The curvature of the energy in N for the spin-1/2 XXZ model on a ring of eight sites

The bonds ⟨ij⟩ are 1–2, 1–8, 2–3, 3–4, 4–5, 5–6, 6–7, 7–8. H = Σ J [SᵢˣSⱼˣ + SᵢʸSⱼʸ + Δ SᵢᶻSⱼᶻ], in the sector whose total Sᶻ is N below its maximum. With E(N) the lowest eigenvalue, is G = E(N + 1) + E(N − 1) − 2E(N) positive?
  (a) N = 4; J = 4; Δ = 2
  (b) N = 4; J = 4; Δ = 1/2

Bounds are rounded outwards (lower ones down, upper ones up). Percentages come from the rounded numbers as printed.

(a) Take N = 3. Turn sites 1, 3, 5 and 7 by π about z, which reverses the sign of the transverse terms (Marshall). No off-diagonal element is positive, so by Perron–Frobenius some ground state is nonnegative and has every symmetry. Up to the site permutations (1 2 3 4 5 6 7 8) and (1 3)(4 8)(5 7), the amplitudes (with their weights) are ψ₁ on ↓↓↓↑↑↑↑↑ (8), ψ₂ on ↓↓↑↓↑↑↑↑ (16), ψ₃ on ↓↓↑↑↓↑↑↑ (16), ψ₄ on ↓↑↓↑↓↑↑↑ (8), ψ₅ on ↓↑↓↑↑↓↑↑ (8). The weight w counts the configurations that share an amplitude. H is symmetric for the squared norm Σ wψ², and ⟨H⟩ = Σ wψ(Hψ)/Σ wψ². On the amplitudes, H acts as
  (Hψ)₁ = 8ψ₁ − 4ψ₂
  (Hψ)₂ = −2ψ₁ − 2ψ₂ − 2ψ₃ − 2ψ₄
  (Hψ)₃ = −2ψ₂ − 2ψ₃ − 2ψ₄ − 2ψ₅
  (Hψ)₄ = −4ψ₂ − 4ψ₃ − 8ψ₄ − 4ψ₅
  (Hψ)₅ = −4ψ₃ − 4ψ₄ − 12ψ₅
For any positive ψ, the lowest level is a weighted average of the entry-by-entry ratios Hψ/ψ, as the overlap of ψ with that nonnegative ground state shows. So the least ratio is a lower bound (Barta), while ⟨H⟩ is an upper bound. ψ = (1, 2, 3, 8, 11) gives Hψ = (0, −28, −48, −128, −176), with ratios 0, −14, −16, −16, −16. The least gives E(3) ≥ −16, and ⟨H⟩ = (−896 − 2304 − 8192 − 15488)/(8 + 64 + 144 + 512 + 968) = −840/53 ≤ −15.8490.

Take N = 4. The amplitudes (with their weights) are ψ₁ on ↓↓↓↓↑↑↑↑ (8), ψ₂ on ↓↓↓↑↓↑↑↑ (16), ψ₃ on ↓↓↓↑↑↓↑↑ (8), ψ₄ on ↓↓↑↓↓↑↑↑ (8), ψ₅ on ↓↓↑↓↑↓↑↑ (16), ψ₆ on ↓↓↑↓↑↑↓↑ (8), ψ₇ on ↓↓↑↑↓↓↑↑ (4), ψ₈ on ↓↑↓↑↓↑↓↑ (2). Now
  (Hψ)₁ = 8ψ₁ − 4ψ₂
  (Hψ)₂ = −2ψ₁ − 2ψ₃ − 2ψ₄ − 2ψ₆
  (Hψ)₃ = −4ψ₂ − 4ψ₅
  (Hψ)₄ = −4ψ₂ − 4ψ₅
  (Hψ)₅ = −2ψ₃ − 2ψ₄ − 8ψ₅ − 4ψ₆ − 2ψ₇ − 2ψ₈
  (Hψ)₆ = −4ψ₂ − 8ψ₅ − 8ψ₆
  (Hψ)₇ = −8ψ₅
  (Hψ)₈ = −16ψ₅ − 16ψ₈
ψ = (1, 1, 2, 2, 7, 5, 3, 26) gives Hψ = (4, −20, −32, −32, −142, −100, −56, −528), with ratios of about 4, −20, −16, −16, −20.29, −20, −18.67, −20.31. The least gives E(4) ≥ −264/13 ≥ −20.3077, and ⟨H⟩ = (32 − 320 − 512 − 512 − 15904 − 4000 − 672 − 27456)/(8 + 16 + 32 + 32 + 784 + 200 + 36 + 1352) = −4112/205 ≤ −20.0585.

Take N = 5. The amplitudes (with their weights) are ψ₁ on ↓↓↓↓↓↑↑↑ (8), ψ₂ on ↓↓↓↓↑↓↑↑ (16), ψ₃ on ↓↓↓↑↓↓↑↑ (16), ψ₄ on ↓↓↓↑↓↑↓↑ (8), ψ₅ on ↓↓↑↓↓↑↓↑ (8). Now
  (Hψ)₁ = 8ψ₁ − 4ψ₂
  (Hψ)₂ = −2ψ₁ − 2ψ₂ − 2ψ₃ − 2ψ₄
  (Hψ)₃ = −2ψ₂ − 2ψ₃ − 2ψ₄ − 2ψ₅
  (Hψ)₄ = −4ψ₂ − 4ψ₃ − 8ψ₄ − 4ψ₅
  (Hψ)₅ = −4ψ₃ − 4ψ₄ − 12ψ₅
ψ = (1, 2, 3, 8, 11) gives Hψ = (0, −28, −48, −128, −176), with ratios 0, −14, −16, −16, −16. The least gives E(5) ≥ −16, and ⟨H⟩ = (−896 − 2304 − 8192 − 15488)/(8 + 64 + 144 + 512 + 968) = −840/53 ≤ −15.8490.

Hence G ≥ −16 − 16 − 2·(−20.0585) = 8.117 and G ≤ −15.849 − 15.849 − 2·(−20.3077) = 8.9174, a range of 9.4% of the uncertified numerical value 8.478. So G > 0, and at any chemical potential μ strictly between −4.0585 and 4.0585, E − μN is lower at N = 4 than at 3 or 5.

(b) Take N = 3. Up to the site permutations (1 2 3 4 5 6 7 8) and (1 3)(4 8)(5 7), the amplitudes (with their weights) are ψ₁ on ↓↓↓↑↑↑↑↑ (8), ψ₂ on ↓↓↑↓↑↑↑↑ (16), ψ₃ on ↓↓↑↑↓↑↑↑ (16), ψ₄ on ↓↑↓↑↓↑↑↑ (8), ψ₅ on ↓↑↓↑↑↓↑↑ (8). Now
  (Hψ)₁ = 2ψ₁ − 4ψ₂
  (Hψ)₂ = −2ψ₁ − 2ψ₂ − 2ψ₃ − 2ψ₄
  (Hψ)₃ = −2ψ₂ − 2ψ₃ − 2ψ₄ − 2ψ₅
  (Hψ)₄ = −4ψ₂ − 4ψ₃ − 2ψ₄ − 4ψ₅
  (Hψ)₅ = −4ψ₃ − 4ψ₄ − 6ψ₅
ψ = (4, 11, 16, 27, 34) gives Hψ = (−36, −116, −176, −298, −376), with ratios of about −9, −10.55, −11, −11.04, −11.06. The least gives E(3) ≥ −188/17 ≥ −11.0589, and ⟨H⟩ = (−1152 − 20416 − 45056 − 64368 − 102272)/(128 + 1936 + 4096 + 5832 + 9248) ≤ −10.9822.

Take N = 4. The amplitudes (with their weights) are ψ₁ on ↓↓↓↓↑↑↑↑ (8), ψ₂ on ↓↓↓↑↓↑↑↑ (16), ψ₃ on ↓↓↓↑↑↓↑↑ (8), ψ₄ on ↓↓↑↓↓↑↑↑ (8), ψ₅ on ↓↓↑↓↑↓↑↑ (16), ψ₆ on ↓↓↑↓↑↑↓↑ (8), ψ₇ on ↓↓↑↑↓↓↑↑ (4), ψ₈ on ↓↑↓↑↓↑↓↑ (2). Now
  (Hψ)₁ = 2ψ₁ − 4ψ₂
  (Hψ)₂ = −2ψ₁ − 2ψ₃ − 2ψ₄ − 2ψ₆
  (Hψ)₃ = −4ψ₂ − 4ψ₅
  (Hψ)₄ = −4ψ₂ − 4ψ₅
  (Hψ)₅ = −2ψ₃ − 2ψ₄ − 2ψ₅ − 4ψ₆ − 2ψ₇ − 2ψ₈
  (Hψ)₆ = −4ψ₂ − 8ψ₅ − 2ψ₆
  (Hψ)₇ = −8ψ₅
  (Hψ)₈ = −16ψ₅ − 4ψ₈
ψ = (2, 7, 9, 9, 21, 19, 14, 40) gives Hψ = (−24, −78, −112, −112, −262, −234, −168, −496), with ratios of about −12, −11.14, −12.44, −12.44, −12.48, −12.32, −12, −12.4. The least gives E(4) ≥ −262/21 ≥ −12.4762, and ⟨H⟩ = (−384 − 8736 − 8064 − 8064 − 88032 − 35568 − 9408 − 39680)/(32 + 784 + 648 + 648 + 7056 + 2888 + 784 + 3200) ≤ −12.3401.

Take N = 5. The amplitudes (with their weights) are ψ₁ on ↓↓↓↓↓↑↑↑ (8), ψ₂ on ↓↓↓↓↑↓↑↑ (16), ψ₃ on ↓↓↓↑↓↓↑↑ (16), ψ₄ on ↓↓↓↑↓↑↓↑ (8), ψ₅ on ↓↓↑↓↓↑↓↑ (8). Now
  (Hψ)₁ = 2ψ₁ − 4ψ₂
  (Hψ)₂ = −2ψ₁ − 2ψ₂ − 2ψ₃ − 2ψ₄
  (Hψ)₃ = −2ψ₂ − 2ψ₃ − 2ψ₄ − 2ψ₅
  (Hψ)₄ = −4ψ₂ − 4ψ₃ − 2ψ₄ − 4ψ₅
  (Hψ)₅ = −4ψ₃ − 4ψ₄ − 6ψ₅
ψ = (4, 11, 16, 27, 34) gives Hψ = (−36, −116, −176, −298, −376), with ratios of about −9, −10.55, −11, −11.04, −11.06. The least gives E(5) ≥ −188/17 ≥ −11.0589, and ⟨H⟩ = (−1152 − 20416 − 45056 − 64368 − 102272)/(128 + 1936 + 4096 + 5832 + 9248) ≤ −10.9822.

Hence G ≥ −11.0589 − 11.0589 − 2·(−12.3401) = 2.5624 and G ≤ −10.9822 − 10.9822 − 2·(−12.4762) = 2.988, a range of 16% of the numerical value 2.720. So G > 0, and at any chemical potential μ strictly between −1.2812 and 1.2812, E − μN is lower at N = 4 than at 3 or 5.